The octupole polarizability of a Coulomb tail with a modified core, in three dimensions

One particle moves in the 3D continuum with H = −½∇² + V and V = 1/r − 3/(r + 1/2). The positive function ψ = (1 + 2r) exp(−r) solves Hψ = Eψ with E = −1/2, and so is the ground state. For W = r³ P₃(cos θ), bound α = 2⟨Wψ|(H − E)⁻¹|Wψ⟩/⟨ψ|ψ⟩ from both sides, using only averages in ψ. Bounds are rounded outwards. Widths are taken from the printed bounds; other table entries, intermediate steps and diagnostics use unrounded values.

As an exception, percentages come from the printed numbers.

The density ψ² has ⟨r⁴⟩ = 3195/38, ⟨r⁵⟩ = 28035/76, ⟨r⁶⟩ = 34335/19, ⟨r⁷⟩ = 371385/38 and ⟨r⁸⟩ = 2197125/38. With u = rψ′/ψ, ⟨u²r⁴⟩ = 22995/19, ⟨u²r⁵⟩ = 257985/38 and ⟨u²r⁶⟩ = 1573425/38, and by parts ⟨2urᵏ⟩ = −(k + 3)⟨rᵏ⟩. The angular factor Y = P₃(cos θ) has mean square 1/7, and −r²∇²Y = 12Y.

For a trial response Fψ, the energy above E is ½⟨|∇F|²⟩, so Hylleraas's principle reads α ≥ ⟨4FW − |∇F|²⟩. With F = f(r)Y this is (1/7)⟨4fr³ − f′² − 12f²/r²⟩. The best multiple of r³ gives Kirkwood's α ≥ (1/7)×(68670/19)²/(67095/38) = 1425720/1349 ≈ 1056. Adding r⁴ gives the matrix [67095/38, 168210/19; 168210/19, 961380/19] and source v = (68670/19, 371385/19), so f = 17875r³/19941 + 6101r⁴/26588 and α ≥ (1/7)×7725.00 ≈ 1103.5.

From above, take any flow J that carries the induced charge, −∇·(ψ²J) = 2ψ²W. Then ⟨4FW − |∇F|²⟩ = ⟨|J|² − |J − ∇F|²⟩, so α ≤ ⟨|J|²⟩ (Thomson's principle), with no need for a gap. For J = aY r̂ + br∇Y, any a(r) fixes 12b = 2r⁴ + ra′ + (2 + 2u)a, and α ≤ (1/7)⟨a² + 12b²⟩. A purely angular flow gives α ≤ (1/21)⟨r⁸⟩ = 104625/38 ≈ 2754. For a = cr², the bound is (1/84)[4394250/19 − 2×(343350/19)c + Bc²], with B = 4×(22995/19) − 28×(3195/38) = 47250/19. At c = 109/15 it is α ≤ 1190. Two terms have B = [47250/19, 235620/19; 235620/19, 1327095/19] and the source 5v, so a = 8305r²/3293 + 34465r³/36223 and α ≤ 1103.8.

With n terms on each side (powers 3, 4, 5, 6, … in f, and one lower in a):
n | ms | α ≥ | α ≤ | width/α
1 | 1 | 1050 | 1190 | 13%
2 | 3 | 1103.57 | 1103.71 | 0.013%
3 | 4 | 1103.633 | 1103.666 | 0.0030%
4 | 8 | 1103.6467 | 1103.6564 | 0.00088%
6 | 20 | 1103.6516 | 1103.6529 | 0.00012%
8 | 30 | 1103.65216 | 1103.65239 | 2.1×10⁻⁵%
12 | 69 | 1103.652273 | 1103.652287 | 1.3×10⁻⁶%

Before rounding, the width is exactly ⟨|J − ∇F|²⟩. The flow accounts for 62% of it at n = 1 and 41% at n = 2. Kirkwood's value, 1425720/1349, is 4.2% too low. Read backwards with the last row, Unsöld's α ≤ 2⟨W²⟩/Δ limits the gap Δ from E to this channel's spectrum to at most 0.4679. The continuum is 1/2 above E, so the channel holds a bound state.